The spin of four strongly repelling electrons on a 2×5 ladder

The 10 sites have one orbital each, and the 13 bonds are 1–2–3–4–5, 6–7–8–9–10, 1–6, 2–7, 3–8, 4–9 and 5–10. The Hamiltonian is H = −t Σ hᵢⱼ + U Σ nᵢ↑nᵢ↓, where hᵢⱼ = Σσ (c†ᵢσ cⱼσ + h.c.) hops along a bond. Here t = 1, so energies are in units of t.

This finite Hubbard model holds four electrons, and E(S) is its lowest energy with total spin S. Which spin does the ground state have at large U, and from which U on can that be proved?

Each U that suffices for the proof is rounded up, as are bounds marked ≤. Ratios come from the printed numbers.

The one-electron levels are ±2.73205, ±2, ±1, ±0.73205 and 0 (twice). The fully polarized state fills the lowest four, for an energy of −6.4641 at any U. Let T be the hopping, P project on states with no doubly occupied site, and Q = 1 − P. At U = ∞ only PTP is left.

S | multiplets in P | in Q | lowest of T | lowest of PTP
0 | 420 | 405 | −9.4641 | −7.3230
1 | 630 | 360 | −8.4641 | −6.9190
2 | 210 | 0 | −6.4641 | −6.4641

The singlet wins at U = ∞, and since that state feels no repulsion, its energy E* ≈ −7.3230 is an upper bound at every U. For another spin, let γ be the height of PTP above E*, and κ the depth of T below E*, so that Q(H − E*)Q ≥ U − κ. With B = QTP, the Schur complement shows that this spin lies above E* once U > κ + ‖B(PTP − E*)⁻¹B†‖, and more crudely once U > κ + ‖B‖²/γ. For S = 1 the crude value is about 1.1411 + 13.17/0.4040. Keeping all of QHQ gives the exact U at which the spin passes E*. Each value is rounded up and verified (1.1 s in all), and covers every larger U. S = 2 has no states in Q, and stays above E*.

S | κ | γ | ‖B‖² | U that suffices: crude | with the resolvent | with all of QHQ
1 | 1.1411 | 0.4040 | 13.17 | 33.8 | 16.6 | 11.8

So the ground state is a singlet for every U ≥ 11.8. The crude test asks for 2.9 times that, and the resolvent for 1.41 times. The singlet's own energy is lower at finite U, and an upper bound found at one U holds for all smaller U. Using it in place of E* extends the proof a step at a time.

from U | E(0) ≤ | first other spin to reach it | proved down to U
11.8 | −7.8822 | 1 | 2.86
2.86 | −8.6491 | none | 0

Together these prove S = 0 for all U ≥ 0. Uncertified values of E(S) − E*, for the spins that depend on U, are:

U | S = 0 | S = 1
0.5 | −1.947 | −1.005
1 | −1.780 | −0.885
2 | −1.508 | −0.690
5 | −1.009 | −0.327
10 | −0.635 | −0.055
20 | −0.360 | 0.145
50 | −0.155 | 0.293

Other electron numbers N < 10 go the same way, where no spin has over 2600 multiplets. Each other spin listed has no states in Q, and so stays above E* at every U.

N | E* | other S | κ | γ
2 | −4.9293 (S = 0) | 1 | −0.1973 | 0.1973
3 | −6.3807 (S = 1/2) | 3/2 | −0.6487 | 0.6487